Li₄H¹²⁺ as an even chain of five: a lower bound from the local energy, built term by term

An electron moves around these fixed nuclei, with positions (x, y, z) in bohr:
  1: charge 1 at (0, 0, −1.486)
  2: charge 3 at (0, 0, −0.886)
  3: charge 3 at (0, 0, −0.286)
  4: charge 3 at (0, 0, 0.314)
  5: charge 3 at (0, 0, 0.914)
E is the ground-state energy. In atomic units, without the constant repulsion between the nuclei, H = −∇²/2 + V, where V is the sum over the nuclei of −(charge)/(distance from the nucleus). Write Δ for ∇².
A variational calculation with many Gaussians gives E ≈ −18.40 (computed). The task is to prove a lower bound without a basis set.

Terms that are alike share a coefficient, and are written as sums:
  Σ is over all the nuclei
  Σ_A is over nucleus 1
  Σ_B is over nucleus 2
  Σ_C is over nucleus 3
  Σ_D is over nucleus 4
  Σ_F is over nucleus 5
  Σ_K is over the pair (1, 2), 0.60 apart
  Σ_L is over the pair (2, 3), 0.60 apart
  Σ_M is over the pair (3, 4), 0.60 apart
  Σ_N is over the pair (4, 5), 0.60 apart
Inside a sum, a is the electron's distance from the first nucleus and b from the second. So |∇a| = 1 and Δa = 2/a, and c = ∇a·∇b is the cosine of the angle between the directions to the two nuclei. Also r² = x² + y² + z².

The local energy of φ = exp(−S) is
  W = Hφ/φ = V + ΔS/2 − |∇S|²/2.
For any state ψ, integration by parts gives ⟨ψ|H − W|ψ⟩ = ∫|∇ψ − ψ∇φ/φ|²/2 ≥ 0, so E ≥ inf W (Barta's inequality). Here S must be finite inside the region. It may have cusps, but no kink across a surface, which would add a delta function to W. W is concave in the coefficients of S, so optimizing them is a convex problem with one constraint for each configuration, and only a few constraints are active. Adding a multiple of f to S changes W at the rate Δf/2 − ∇S·∇f. It can raise the best bound by at most its coefficient times the sum of these rates, weighted by the active constraints' Lagrange multipliers. Limits are for ε → 0⁺. Where W diverges, the constraint is that its leading coefficient is not negative, and the rates are those of that coefficient. The rates use the printed coefficients. Multipliers and optimized values are only computed. The multipliers add up to 1, apart from those where W diverges, and negligible ones are left out. “Proved” means that W ≥ the bound was verified for all configurations by interval arithmetic on boxes, with 1/r as a coordinate far away, and with each pole bounded through its coefficient. Proved bounds are rounded down, and the gaps and their percentages come from the bounds and E as printed.

Start with S = α Σ_A(a) + β Σ_B(a) + γ Σ_C(a) + δ Σ_D(a) + η Σ_F(a), a product of orbitals on all the nuclei. W's poles at the nuclei must not be negative, so α ≥ 1, β ≥ 3, γ ≥ 3, δ ≥ 3 and η ≥ 3. But far away all the ∇a are parallel, so |∇S|² tends to at least 169, and the best bound is only −169/2. S needs each cusp only near its own nucleus.

Each new term comes from a scan of simple ones, with additive constants sized from the variational calculation. Every candidate in turn is added, with all the coefficients roughly optimized, and one is picked by how close its bound comes to the computed E, with a penalty for a long formula. The other candidates shown are sampled afterwards, favouring those that gain, but leaving out any that beat it or nearly tie. Pairs of the candidates shown are tried too, though some may be skipped. A pair is kept only if it looks clearly better than those tried that include the term picked and have no tiny coefficient. The search also tries dropping a term that it added earlier. These tries are reported only when they are adopted.

Round 1. About 400 candidates are tried for a term ζf, including these:
  f = Σ_K(a/(a + b)), Δf = Σ_K(2/(a(a + b)) − 2(2 + c)/(a + b)² − 2a/(b(a + b)²) + 4a(1 + c)/(a + b)³).
  f = Σ_K(ln(0.5 + (a − b)²)), Δf = Σ_K(4(a − b)/(a(0.5 + (a − b)²)) − 4(a − b)/(b(0.5 + (a − b)²)) + 4(1 − c)/(0.5 + (a − b)²) + 8(a − b)²(c − 1)/(0.5 + (a − b)²)²).
  f = Σ_C(1/(0.5 + a²)), Δf = Σ_C(8a²/(0.5 + a²)³ − 6/(0.5 + a²)²).
  f = ln(Σ(exp(−3a))), for which, with m for the sum, ∇m = Σ((−3 exp(−3a))∇a), Δm = Σ((9 − 6/a) exp(−3a)) and Δf = Δm/m − |∇m|²/m².
  f = Σ_C(√(0.5 + a²)), Δf = Σ_C(3/√(0.5 + a²) − a²/((0.5 + a²)√(0.5 + a²))).
With all the coefficients optimized again:
  f | best ζ | bound
  Σ_K(a/(a + b)) | no gain (meaning under about 1% of what is left to gain)
  Σ_K(ln(0.5 + (a − b)²)) | −0.51 | −73.4
  Σ_C(1/(0.5 + a²)) | no gain
  ln(Σ(exp(−3a))) | −1.2 | −19.1
  Σ_C(√(0.5 + a²)) | −10 | −23.0
Keep ln(Σ(exp(−3a))), so that S = α Σ_A(a) + β Σ_B(a) + γ Σ_C(a) + δ Σ_D(a) + η Σ_F(a) + ζ ln(Σ(exp(−3a))).
With ζ = −1.2, η = 0.4, δ = 0.47, γ = 0.42, β = 0.7 and α = −0.1, E ≥ −19.17 is proved, which leaves a gap of 0.77 to the computed E.
At the optimum, the active constraints are:
  (1) (0.295, 0, −0.307), 0.30 from nucleus 3: multiplier 0.8
  (2) (0, 0, 0.42), 0.11 from nucleus 4: multiplier 0.11
  (3) (0, 0, −0.35), 0.064 from nucleus 3: multiplier 0.05
  (4) (0, 0, 1.2), 0.29 from nucleus 5: multiplier 0.04

Round 2. About 340 candidates are tried for a term κf, including these:
  f = Σ_N(ln(0.05 + (a − b)²)), Δf = Σ_N(4(a − b)/(a(0.05 + (a − b)²)) − 4(a − b)/(b(0.05 + (a − b)²)) + 4(1 − c)/(0.05 + (a − b)²) + 8(a − b)²(c − 1)/(0.05 + (a − b)²)²).
  f = Σ_N(a/(a + b)), Δf = Σ_N(2/(a(a + b)) − 2(2 + c)/(a + b)² − 2a/(b(a + b)²) + 4a(1 + c)/(a + b)³).
  f = Σ_L((a − b)³), Δf = Σ_L(−6a²/b + 30a + 6b²/a − 30b − 12ac + 12bc).
  f = Σ_L(a/(1 + b)), Δf = Σ_L(2/(a(1 + b)) − 2a/(b(1 + b)²) − 2c/(1 + b)² + 2a/(1 + b)³).
  f = Σ_A(ln(0.1 + a)), Δf = Σ_A(2/(a(0.1 + a)) − 1/(0.1 + a)²).
Two more from the sample are left out, because their weighted sums of rates are unreliable.
With all the coefficients optimized again:
  f | rates at (1), (2), (3), (4) | weighted sum | best κ | bound
  Σ_N(ln(0.05 + (a − b)²)) | 0.0059, −14, −2.1, −6.9 | −1.9 | −0.022 | −19.10
  Σ_N(a/(a + b)) | −0.23, 7.0, −0.27, 1.1 | 0.62 | 0.22 | −19.08
  Σ_L((a − b)³) | 1.5, −0.70, 0.36, −0.21 | 1.1 | 0.31 | −18.94
  Σ_L(a/(1 + b)) | 0.35, −0.71, −0.20, −0.42 | 0.18 | 0.13 | −19.11
  Σ_A(ln(0.1 + a)) | −0.056, −1.5, 2.7, −1.9 | −0.15 | −0.13 | −19.12
Keep Σ_L((a − b)³), so that S = α Σ_A(a) + β Σ_B(a) + γ Σ_C(a) + δ Σ_D(a) + η Σ_F(a) + ζ ln(Σ(exp(−3a))) + κ Σ_L((a − b)³).
With κ = 0.3, ζ = −1.25, η = 0.5, δ = 0.34, γ = 0.62, β = −0.07 and α = 0.37, E ≥ −18.96 is proved, which leaves a gap of 0.56.
At the optimum, the active constraints are:
  (1) (0.355, 0, −0.356), 0.36 from nucleus 3: multiplier 0.583
  (2) (0.2, 0, 0.35), 0.20 from nucleus 4: multiplier 0.41
  (3) (0.04, 0, −0.87), 0.043 from nucleus 2: multiplier 0.007
  (4) (ε, 0, −0.286), on nucleus 3: εW → γ − 2.17ζ − 1.08κ − 3 (to three digits), multiplier 0.7

Round 3. About 340 candidates are tried for a term νf, including these:
  f = Σ_D(√(0.05 + a²)), Δf = Σ_D(3/√(0.05 + a²) − a²/((0.05 + a²)√(0.05 + a²))).
  f = Σ_N(ln(0.5 + (a − b)²)), Δf = Σ_N(4(a − b)/(a(0.5 + (a − b)²)) − 4(a − b)/(b(0.5 + (a − b)²)) + 4(1 − c)/(0.5 + (a − b)²) + 8(a − b)²(c − 1)/(0.5 + (a − b)²)²).
  f = Σ_L(1/(a² + b²)), Δf = Σ_L(−12/(a² + b²)² + 8a²/(a² + b²)³ + 8b²/(a² + b²)³ + 16abc/(a² + b²)³).
  f = Σ_N((a − b)³), Δf = Σ_N(−6a²/b + 30a + 6b²/a − 30b − 12ac + 12bc).
  f = ln(Σ_A(exp(−6a)) + 0.2 Σ_B(exp(−6a)) + Σ_C(exp(−6a)) + Σ_D(exp(−6a)) + Σ_F(exp(−6a))).
One more from the sample is left out, because its weighted sum of rates is unreliable.
With all the coefficients optimized again:
  f | rates at (1), (2), (3), (4) | weighted sum | best ν | bound
  Σ_D(√(0.05 + a²)) | −0.95, 1.9, 0.83, 0 | 0.23 | 0.12 | −18.92
  Σ_N(ln(0.5 + (a − b)²)) | 0.19, 1.3, −0.35, 0 | 0.64 | 0.096 | −18.90
  Σ_L(1/(a² + b²)) | 14, 1.8, −15, 0 | 8.8 | 0.0014 | −18.93
  Σ_N((a − b)³) | −0.20, −2.0, 0.27, 0 | −0.93 | −0.22 | −18.84
  ln(Σ_A(exp(−6a)) + 0.2 Σ_B(exp(−6a)) + Σ_C(exp(−6a)) + Σ_D(exp(−6a)) + Σ_F(exp(−6a))) | 8.0, −4.6, −85, −5.8 | −1.9 | −0.033 | −18.89
Keep Σ_N((a − b)³), so that S = α Σ_A(a) + β Σ_B(a) + γ Σ_C(a) + δ Σ_D(a) + η Σ_F(a) + ζ ln(Σ(exp(−3a))) + κ Σ_L((a − b)³) + ν Σ_N((a − b)³).
With ν = −0.2, κ = 0.3, ζ = −1.22, η = 0.2, δ = 0.53, γ = 0.69, β = 0.02 and α = 0.2, E ≥ −18.85 is proved, which leaves a gap of 0.45.
At the optimum, the active constraints are:
  (1) (0.33, 0, −0.39), 0.35 from nucleus 3: multiplier 0.672
  (2) (0.25, 0, 0.45), 0.28 from nucleus 4: multiplier 0.24
  (3) (0, 0, −0.2), 0.086 from nucleus 3: multiplier 0.08
  (4) (0.04, 0, −0.91), 0.047 from nucleus 2: multiplier 0.008
  (5) (ε, 0, 0.314), on nucleus 4: εW → δ − 2.2ζ + 1.08ν − 3 (to three digits), multiplier 0.38

Round 4. About 330 candidates are tried for a term τf, including these:
  f = ln(Σ_A(exp(−3a)) + 5 Σ_B(exp(−3a)) + Σ_C(exp(−3a)) + Σ_D(exp(−3a)) + Σ_F(exp(−3a))).
  f = ln(0.2 Σ_A(exp(−3a)) + Σ_B(exp(−3a)) + Σ_C(exp(−3a)) + Σ_D(exp(−3a)) + Σ_F(exp(−3a))).
  f = Σ_B(√(0.5 + a²)), Δf = Σ_B(3/√(0.5 + a²) − a²/((0.5 + a²)√(0.5 + a²))).
  f = Σ_M((a − b)²/(a + b)²), Δf = Σ_M(4(a − b)/(a(a + b)²) − 4(a − b)/(b(a + b)²) + 4(1 − c)/(a + b)² − 4(a − b)²/(a(a + b)³) − 4(a − b)²/(b(a + b)³) + 12(1 + c)(a − b)²/(a + b)⁴).
  f = Σ_F(a²/(0.3 + a)), Δf = Σ_F(6/(0.3 + a) − 6a/(0.3 + a)² + 2a²/(0.3 + a)³).
  f = Σ_K((a − b)²/(a + b)²), Δf = Σ_K(4(a − b)/(a(a + b)²) − 4(a − b)/(b(a + b)²) + 4(1 − c)/(a + b)² − 4(a − b)²/(a(a + b)³) − 4(a − b)²/(b(a + b)³) + 12(1 + c)(a − b)²/(a + b)⁴).
The rates are left out, because not all their weighted sums are reliable.
With all the coefficients optimized again:
  f | best τ | bound
  ln(Σ_A(exp(−3a)) + 5 Σ_B(exp(−3a)) + Σ_C(exp(−3a)) + Σ_D(exp(−3a)) + Σ_F(exp(−3a))) | −0.28 | −18.78
  ln(0.2 Σ_A(exp(−3a)) + Σ_B(exp(−3a)) + Σ_C(exp(−3a)) + Σ_D(exp(−3a)) + Σ_F(exp(−3a))) | −1.9 | −18.74
  Σ_B(√(0.5 + a²)) | 0.35 | −18.81
  Σ_M((a − b)²/(a + b)²) | −0.018 | −18.80
  Σ_F(a²/(0.3 + a)) | no gain
  Σ_K((a − b)²/(a + b)²) | no gain
Keep ln(0.2 Σ_A(exp(−3a)) + Σ_B(exp(−3a)) + Σ_C(exp(−3a)) + Σ_D(exp(−3a)) + Σ_F(exp(−3a))), so that S = α Σ_A(a) + β Σ_B(a) + γ Σ_C(a) + δ Σ_D(a) + η Σ_F(a) + ζ ln(Σ(exp(−3a))) + κ Σ_L((a − b)³) + ν Σ_N((a − b)³) + τ ln(0.2 Σ_A(exp(−3a)) + Σ_B(exp(−3a)) + Σ_C(exp(−3a)) + Σ_D(exp(−3a)) + Σ_F(exp(−3a))).
With τ = −1.8, ν = −0.2, κ = 0.23, ζ = 0.59, η = 0.3, δ = 0.542, γ = 0.57, β = −0.08 and α = 0.49, E ≥ −18.76 is proved, which leaves a gap of 0.36.

Round 5. About 320 candidates are tried for a term ξf, including these:
  f = ln(Σ(1/(0.05 + a²))), for which, with m for the sum, ∇m = Σ((−2a/(0.05 + a²)²)∇a), Δm = Σ(8a²/(0.05 + a²)³ − 6/(0.05 + a²)²) and Δf = Δm/m − |∇m|²/m².
  f = Σ_C(ln(0.3 + a)), Δf = Σ_C(2/(a(0.3 + a)) − 1/(0.3 + a)²).
  f = ln(Σ(a)), for which, with m for the sum, ∇m = Σ((1)∇a), Δm = Σ(2/a) and Δf = Δm/m − |∇m|²/m².
  f = Σ_L((a − b)⁴), Δf = Σ_L(8(a − b)³/a − 8(a − b)³/b + 24(1 − c)(a − b)²).
With all the coefficients optimized again:
  f | best ξ | bound
  ln(Σ(1/(0.05 + a²))) | 0.045 | −18.67
  Σ_C(ln(0.3 + a)) | no gain
  ln(Σ(a)) | no gain
  Σ_L((a − b)⁴) | −0.34 | −18.69
Keep ln(Σ(1/(0.05 + a²))), so that S = α Σ_A(a) + β Σ_B(a) + γ Σ_C(a) + δ Σ_D(a) + η Σ_F(a) + ζ ln(Σ(exp(−3a))) + κ Σ_L((a − b)³) + ν Σ_N((a − b)³) + τ ln(0.2 Σ_A(exp(−3a)) + Σ_B(exp(−3a)) + Σ_C(exp(−3a)) + Σ_D(exp(−3a)) + Σ_F(exp(−3a))) + ξ ln(Σ(1/(0.05 + a²))).
With ξ = 0.04, τ = −1.7, ν = −0.29, κ = 0.2, ζ = 0.48, η = 0.21, δ = 0.64, γ = 0.65, β = −0.03 and α = 0.42, E ≥ −18.68 is proved, which leaves a gap of 0.28.
At the optimum, the active constraints with the largest multipliers are:
  (1) (0.277, 0, −0.415), 0.31 from nucleus 3: multiplier 0.502
  (2) (0.45, 0, 0.45), 0.47 from nucleus 4: multiplier 0.26
  (3) (0, 0, −0.18), 0.11 from nucleus 3: multiplier 0.1
  (4) (0.08, 0, 0.44), 0.15 from nucleus 4: multiplier 0.1

Round 6. About 310 candidates are tried for a term θf, including these:
  f = z²/(0.1 + r²), Δf = 2/(0.1 + r²) − 14z²/(0.1 + r²)² + 8r²z²/(0.1 + r²)³.
  f = √(0.5 + r²), Δf = 3/√(0.5 + r²) − r²/((0.5 + r²)√(0.5 + r²)).
  f = √(0.1 + r²), Δf = 3/√(0.1 + r²) − r²/((0.1 + r²)√(0.1 + r²)).
  f = Σ_N(ln(0.1 + (a − b)²)), Δf = Σ_N(4(a − b)/(a(0.1 + (a − b)²)) − 4(a − b)/(b(0.1 + (a − b)²)) + 4(1 − c)/(0.1 + (a − b)²) + 8(a − b)²(c − 1)/(0.1 + (a − b)²)²).
  f = Σ_L(ln(0.05 + ab)), Δf = Σ_L(2a/(b(0.05 + ab)) + 2b/(a(0.05 + ab)) + 2c/(0.05 + ab) − a²/(0.05 + ab)² − b²/(0.05 + ab)² − 2abc/(0.05 + ab)²).
  f = ln(Σ_A(exp(−6a)) + 0.03 Σ_B(exp(−6a)) + Σ_C(exp(−6a)) + Σ_D(exp(−6a)) + Σ_F(exp(−6a))).
With all the coefficients optimized again:
  f | best θ | bound
  z²/(0.1 + r²) | −0.050 | −18.603
  √(0.5 + r²) | −0.49 | −18.655
  √(0.1 + r²) | −0.15 | −18.655
  Σ_N(ln(0.1 + (a − b)²)) | 0.016 | −18.661
  Σ_L(ln(0.05 + ab)) | −0.022 | −18.666
  ln(Σ_A(exp(−6a)) + 0.03 Σ_B(exp(−6a)) + Σ_C(exp(−6a)) + Σ_D(exp(−6a)) + Σ_F(exp(−6a))) | −0.048 | −18.585
Keep ln(Σ_A(exp(−6a)) + 0.03 Σ_B(exp(−6a)) + Σ_C(exp(−6a)) + Σ_D(exp(−6a)) + Σ_F(exp(−6a))), so that S = α Σ_A(a) + β Σ_B(a) + γ Σ_C(a) + δ Σ_D(a) + η Σ_F(a) + ζ ln(Σ(exp(−3a))) + κ Σ_L((a − b)³) + ν Σ_N((a − b)³) + τ ln(0.2 Σ_A(exp(−3a)) + Σ_B(exp(−3a)) + Σ_C(exp(−3a)) + Σ_D(exp(−3a)) + Σ_F(exp(−3a))) + ξ ln(Σ(1/(0.05 + a²))) + θ ln(Σ_A(exp(−6a)) + 0.03 Σ_B(exp(−6a)) + Σ_C(exp(−6a)) + Σ_D(exp(−6a)) + Σ_F(exp(−6a))).
With θ = −0.048, ξ = 0.044, τ = −1.67, ν = −0.27, κ = 0.18, ζ = 0.589, η = 0.297, δ = 0.655, γ = 0.62, β = 0.115 and α = 0.33, E ≥ −18.591 is proved, which leaves a gap of 0.19.

In all, S = 0.33 Σ_A(a) + 0.115 Σ_B(a) + 0.62 Σ_C(a) + 0.655 Σ_D(a) + 0.297 Σ_F(a) + 0.589 ln(Σ(exp(−3a))) + 0.18 Σ_L((a − b)³) − 0.27 Σ_N((a − b)³) − 1.67 ln(0.2 Σ_A(exp(−3a)) + Σ_B(exp(−3a)) + Σ_C(exp(−3a)) + Σ_D(exp(−3a)) + Σ_F(exp(−3a))) + 0.044 ln(Σ(1/(0.05 + a²))) − 0.048 ln(Σ_A(exp(−6a)) + 0.03 Σ_B(exp(−6a)) + Σ_C(exp(−6a)) + Σ_D(exp(−6a)) + Σ_F(exp(−6a)))
gives E ≥ −18.591. The gap is 1.0% of the binding energy, −E.